Effective mass along ∇x from the ground state's density, in a base-centred orthorhombic lattice with space group Ccc2

In the infinite continuum, H = −∇² + (∇²√ρ)/√ρ has ground state √ρ, where

ρ = 1 − 0.15 C₁ + 0.7 C₂ + 0.35 C₃
C₁ = cos x cos y
C₂ = sin x sin y cos z
C₃ = sin 2z

The coordinates are the phases of the reciprocal basis vectors, in which ∇² = ∂x² + 1.5∂y² + 2∂z². For small k along ∇x the lowest band is φ|k|². Bound φ = m/m*, which is also a mean-field condensate's superfluid fraction at this density.

Bounds are rounded outwards (lower ones down, upper ones up). Percentages come from the printed numbers.

For periodic u, the state √ρ exp(iκ(x + u)) has energy κ²J, where J = ⟨ρ|∇(x + u)|²⟩ is a mean over the cell. The best u is exact to order κ², so φ = min J. Subdividing the cell proves 0.09 ≤ ρ ≤ 1.91, so φ ≥ 0.09. By Cauchy–Schwarz, any conserved current also gives a lower bound. A uniform one gives φ ≥ 1/⟨1/ρ⟩ ≥ 0.81, and straight streamlines (Leggett) the mean of each line's harmonic mean, φ ≥ 0.91. At fixed x, ρ averages to 1, so no u(x) improves on φ ≤ 1.

Any u has a residual r = ∇·ρ∇(x + u), and correcting it would lower J by exactly ⟨r (−∇·ρ∇)⁻¹ r⟩. Replacing ρ there by its extremes puts the minimum between J − R/0.09 and J − R/1.91, where R = ⟨r (−∇²)⁻¹ r⟩. These eleven waves are needed, with −∇²f = tf:

wave | t | mean square
f₁ = sin x cos y | 2.5 | 1/4
f₂ = cos x sin y cos z | 4.5 | 1/8
f₃ = sin 2x | 4 | 1/2
f₄ = cos x sin y sin z | 4.5 | 1/8
f₅ = sin 2y cos z | 8 | 1/4
f₆ = sin 2x cos 2y | 10 | 1/4
f₇ = sin x cos y sin 2z | 10.5 | 1/8
f₈ = cos 2x sin 2y cos z | 12 | 1/8
f₉ = sin 2x cos 2z | 12 | 1/4
f₁₀ = sin 2x cos 2y cos 2z | 18 | 1/8
f₁₁ = cos x sin y sin 3z | 20.5 | 1/8

∇x·∇C₁ = −f₁, ∇x·∇C₂ = f₂ and ∇x·∇C₃ = 0. So u = 0 has r = 0.15 f₁ + 0.7 f₂ and R = 0.15²×(1/4)/2.5 + 0.7²×(1/8)/4.5 ≈ 0.015861, giving 0.823 ≤ φ ≤ 0.992, which gains nothing from below. Next vary u in f₁ and f₂.

−∇·(C₁∇f₁) = (1/2) f₃ + (5/4) f₆
−∇·(C₂∇f₁) = (3/4) f₅ − (5/4) f₈
−∇·(C₃∇f₁) = (5/2) f₇
−∇·(C₁∇f₂) = (5/4) f₅ + (7/4) f₈
−∇·(C₂∇f₂) = (1/4) f₃ − (5/8) f₆ + (3/4) f₉ − (9/8) f₁₀
−∇·(C₃∇f₂) = (1/4) f₄ + (17/4) f₁₁

With coefficients c₁ and c₂, J = 1 − 0.075 c₁ − 0.175 c₂ + 0.625 c₁² + 0.5625 c₂². Near its minimum, u = 0.06 f₁ + 0.16 f₂ has J ≈ 0.9842 and
r = −0.02 f₂ − 0.0235 f₃ − 0.014 f₄ − 0.0015 f₅ + 0.08125 f₆ − 0.0525 f₇ + 0.0945 f₈ − 0.084 f₉ + 0.126 f₁₀ − 0.238 f₁₁.
Then R ≈ 0.000979 (its largest parts being 35% from f₁₁, 17% from f₆ and 15% from f₉), so 0.973 ≤ φ ≤ 0.984. The best u has the symmetry of ∇x·∇ρ, and all such waves up to a cutoff give:

symmetrized waves in u | J ≤ | φ ≥ | φ ≤ | width/(1 − φ) | time
4 with t ≤ 4.5 | 0.9841 | 0.9744 | 0.9837 | 55% | 0.9 ms
10 with t ≤ 10.5 | 0.9839 | 0.9760 | 0.9836 | 45% | 5 ms
22 with t ≤ 18 | 0.9835 | 0.9789 | 0.9833 | 26% | 1 ms
52 with t ≤ 30 | 0.98306 | 0.98235 | 0.98303 | 4.0% | 1 ms
115 with t ≤ 54 | 0.98298 | 0.98285 | 0.98298 | 0.76% | 4 ms
256 with t ≤ 90 | 0.982965 | 0.982935 | 0.982964 | 0.17% | 11 ms
464 with t ≤ 132.5 | 0.9829617 | 0.9829544 | 0.9829613 | 0.040% | 31 ms

So 1.0173340 ≤ m*/m ≤ 1.0173412. Second order in ρ − 1 gives 1 − 0.015861, which is provably too high, by about 6.9% of 1 − φ. Along ∇y, φ lies in [0.9742, 0.9744], so that direction is heavier. Along ∇z, φ lies in [0.8994, 0.8998], so that direction is heavier.

Changing the modulation gives:

ρ | second order | certified φ
1 − 0.075 C₁ + 0.35 C₂ + 0.175 C₃ | 0.9960 | [0.9959, 0.9960]
1 + 0.7 C₂ + 0.35 C₃ | 0.9864 | [0.9853, 0.9854]
1 − 0.15 C₁ + 0.35 C₃ | 0.9978 | [0.9977, 0.9978]
1 − 0.15 C₁ + 0.7 C₂ | 0.9841 | [0.9835, 0.9836]